The form factor and inner probability of the relative motion of two trapped electrons, for l = 2

One particle moves in the 3D continuum with H = −½∇² + V, where V = 1/(2r) + r²/2. Its lowest state with angular momentum l = 2 is ψ, with energy E₀. Enclose the form factor F = ⟨sin(qr)/(qr)⟩ at q = 1 and the inner probability P that r < 2, using trial functions that are r² exp(−κr) times a polynomial of n terms. Bounds are rounded outwards. Widths are taken from the printed bounds; other table entries, intermediate steps and diagnostics use unrounded values.

The bound τ is rounded up, except where it multiplies another number. The table's energies E are rounded up too.

Dropping the repulsion leaves an oscillator, so the second l = 2 level is at least β = 11/2.

Take the radial trial function φ = g = r² exp(−7r/4). Averages over the density g²r² are [rᵏ] = (k + 6)!/(720×(7/2)ᵏ). Hφ = hg, with h = 23/(4r) − 49/32 + r²/2. So E = [h] = 161/48 − 49/32 + 16/7 = 2761/672 ≈ 4.1086, and [h²] = 25921/1920 − 7889/768 + 2401/1024 + 23/2 − 7 + 2880/343 ≈ 18.4696, which before rounding leaves the variance σ² ≈ 1.5888. By Temple and Eckart, φ's angle to ψ has tan θ ≤ τ = σ/(β − E) = 1.2605/1.3914 ≈ 0.906.

Expanding ⟨ψ|A|φ⟩ about either state shows that their means differ by at most τ(Δ + Δ_ψ), where Δ and Δ_ψ are the standard deviations of A in φ and ψ. For A = sin(r)/(r), φ has ⟨A⟩ ≈ 0.4587 and ⟨A²⟩ ≈ 0.29027, so Δ = 0.2826. The gap limits ψ's spread: Aψ's excited part has the energy ½⟨A′²⟩, so Δ_ψ² ≤ ⟨A′²⟩/(2(β − E)) ≤ 0.2998², as |A′| ≤ 1/2. So ⟨A⟩ ≤ 0.4587 + 0.9059×(0.2826 + 0.2998) ≈ 0.9863, and likewise ⟨A⟩ ≥ −0.0688.

In φ, P = 1 − (355081/720) exp(−7) ≈ 0.5503 = sin²(0.8358). A projector's angle changes by at most θ ≤ 0.7361, so P lies in [0.00, 1.00].

Each row takes the round κ with the least τ, in a range set by a numerical estimate of ⟨r⟩, with round coefficients up to n = 2 and Ritz vectors beyond, all evaluated in exact rationals. The times leave out the search:
n | κ | ms | E | σ | τ | F in φ | in ψ | P in φ | in ψ
1 | 7/4 | 0.4 | 4.10864 | 1.26 | 0.906 | 0.4587 | [−0.069, 0.987] | 0.5503 | [0.00, 1.00]
2 | 5/2 | 0.6 | 3.88347 | 0.638 | 0.395 | 0.5240 | [0.321, 0.727] | 0.6522 | [0.285, 0.937]
3 | 3 | 1 | 3.82882 | 0.386 | 0.231 | 0.5044 | [0.389, 0.620] | 0.6233 | [0.398, 0.824]
4 | 11/3 | 2 | 3.80488 | 0.268 | 0.158 | 0.5140 | [0.438, 0.590] | 0.6406 | [0.485, 0.782]
6 | 7/2 | 3 | 3.79778 | 0.0747 | 0.0439 | 0.5156 | [0.494, 0.537] | 0.6381 | [0.595, 0.680]
8 | 7/2 | 4 | 3.79723 | 0.0249 | 0.0146 | 0.5159 | [0.508, 0.523] | 0.6374 | [0.623, 0.652]
12 | 13/3 | 7 | 3.79718 | 0.00129 | 0.000761 | 0.51590 | [0.51553, 0.51626] | 0.6371 | [0.6363, 0.6379]

The last intervals are 0.14% and 0.25% of their middles wide. Finite differences (uncertified) give F = 0.5159 and P = 0.6371, and the rest of the spectrum from 5.78, so β keeps 86% of the gap. The worked φ's true tan θ is 0.28, against 0.91. For F, the true Δ_ψ is 0.200, against the last row's bound of 0.271.